The order of the levels of a Coulomb potential with a Gaussian core

In the continuum in three dimensions, H = −½∇² + V(r) in atomic units, with V(r) = −1/r + 2e^(−r²). A level's label starts with its number of radial nodes plus ℓ + 1. In what order do the lowest levels come, and how short a proof does each step have?

Bounds are rounded outwards (lower ones down, upper ones up), and each staircase's heights away from the curve that it bounds, sometimes with an extra margin. Gaps between levels come from the printed numbers.

At a fixed energy ε, w = √r times the radial function obeys w″ = Qw in the variable ln r, with Q = (ℓ + ½)² + 2r²(V − ε). By Sturm's theorem its zeros count the sector's levels below ε, and raising Q can only remove zeros. So a staircase above Q can prove that one level is below ε, and a staircase below Q that the next is above. The table lists consecutive levels from a validated integration, with the running number of states, not counting spin. It then gives the gap to the next level, between the middles of their intervals and relative to the lower one's binding energy, a separating ε, and the fewest steps found for the two staircases, with at most 60 each and round radii.

level | E between | states | gap | ε | steps
1s | −0.2348 and −0.2347 | 1 | 50% | −0.15 | 5 + 3
2p | −0.1164 and −0.1163 | 4 | 28% | −0.1 | 9 + 10
2s | −0.08358 and −0.08357 | 5 | 34% | −0.064 | 9 + 4
3d | −0.05549 and −0.05548 | 10 | 5.1% | −0.0546 | 58 + 44
3p | −0.05267 and −0.05266 | 13 | 20% | −0.047 | 16 + 25
3s | −0.04221 and −0.04220 | 14 | 26% | −0.035 | 13 + 4
4f | −0.0312499 and −0.0312498 | 21 | 0.14% | – | none found
4d | −0.0312060 and −0.0312059 | 26 | 3.9% | – | none found
4p | −0.02998 and −0.02997 | 29 | – | – | –

Three of these pairs of staircases are written out below. On a step of height ±k², let a be k times its length in ln r. Then y = w′/w becomes k(y + k tanh a)/(k + y tanh a) for +k², and k(y − k tan a)/(k + y tan a) for −k². A finite first step starts w at y = k, and the last step adds a zero if it's entered with y < −k. A wall is an infinitely high step, which starts w at zero or ends the count. Each row gives the radius where a step ends, its height (proved in interval arithmetic), a, the new y and the zeros so far. The proof itself uses unrounded a and y.

For 2p < −0.1, Q = 2.25 − 2r + 0.2r² + 4r²e^(−r²), and a staircase above Q must give at least one zero:
r | height | a | y | zeros
1.6 | 2.26 | – | 1.503 | 0
2.15 | 0.36 | 0.1773 | 1.117 | 0
2.75 | −0.94 | 0.2386 | 0.6885 | 0
3.6 | −1.72 | 0.3532 | 0.1717 | 0
6.4 | −2.35 | 0.8820 | −1.488 | 0
8.1 | −0.82 | 0.2133 | −2.614 | 0
10.5 | 3.31 | 0.4721 | −4.932 | 0
15.5 | 19.31 | 1.711 | 15.84 | 1
∞ | wall | – | – | 1

For 2s > −0.1, Q = 0.25 − 2r + 0.2r² + 4r²e^(−r²), and a staircase below Q must give at most one zero:
r | height | a | y | zeros
0.069 | 0.13 | – | 0.3606 | 0
0.96 | −0.02 | 0.3723 | 0.1530 | 0
1.25 | −0.63 | 0.2095 | −0.01517 | 0
1.5 | −1.36 | 0.2126 | −0.2677 | 0
1.85 | −2.32 | 0.3194 | −0.8191 | 0
2.45 | −3.4 | 0.5180 | −2.504 | 0
8 | −4.76 | 2.582 | −0.6610 | 1
10 | −2.96 | 0.3839 | −1.605 | 1
13 | 0.24 | 0.1285 | −2.654 | 1
∞ | 8.04 | – | k ≈ 2.835 | 1

For 2s < −0.064, Q = 0.25 − 2r + 0.128r² + 4r²e^(−r²), and a staircase above Q must give at least two zeros:
r | height | a | y | zeros
1.35 | 0.26 | – | 0.5099 | 0
1.8 | −1.03 | 0.2920 | 0.1780 | 0
2.35 | −2.42 | 0.4148 | −0.4827 | 0
5.7 | −3.65 | 1.693 | 4.934 | 1
10 | −6.94 | 1.481 | −1.115 | 1
12 | −5.31 | 0.4201 | −2.736 | 1
15 | −0.94 | 0.2163 | −7.769 | 1
23.5 | 23.94 | 2.197 | 5.456 | 2
∞ | wall | – | – | 2

For 3d > −0.064, Q = 6.25 − 2r + 0.128r² + 4r²e^(−r²), and a staircase below Q must give no zeros:
r | height | a | y | zeros
3.1 | 1.28 | – | 1.131 | 0
4.9 | −0.48 | 0.3172 | 0.5885 | 0
14.5 | −1.57 | 1.359 | −1.647 | 0
∞ | 4.16 | – | k ≈ 2.040 | 0

For 3s < −0.035, Q = 0.25 − 2r + 0.07r² + 4r²e^(−r²), and a staircase above Q must give at least three zeros:
r | height | a | y | zeros
0.094 | 0.3 | – | 0.5477 | 0
1.4 | 0.1 | 0.8541 | 0.3485 | 0
1.8 | −1.3 | 0.2865 | 0.01151 | 0
2.3 | −2.6 | 0.3952 | −0.6592 | 0
5.1 | −3.8 | 1.552 | 6.135 | 1
6.9 | −8.1 | 0.8603 | 0.8065 | 1
9.1 | −10.2 | 0.8839 | −2.361 | 1
19.5 | −12.1 | 2.651 | −0.3693 | 2
22.5 | −9.3 | 0.4364 | −1.899 | 2
25.5 | −5.2 | 0.2854 | −3.398 | 2
30 | 3.3 | 0.2952 | −6.211 | 2
39 | 28.8 | 1.408 | 54.54 | 3
∞ | wall | – | – | 3

For 4f > −0.035, Q = 12.25 − 2r + 0.07r² + 4r²e^(−r²), and a staircase below Q must give no zeros:
r | height | a | y | zeros
6.7 | 1.99 | – | 1.411 | 0
9.6 | −0.5 | 0.2543 | 0.8079 | 0
24 | −2.04 | 1.309 | −1.453 | 0
∞ | 4.56 | – | k ≈ 2.135 | 0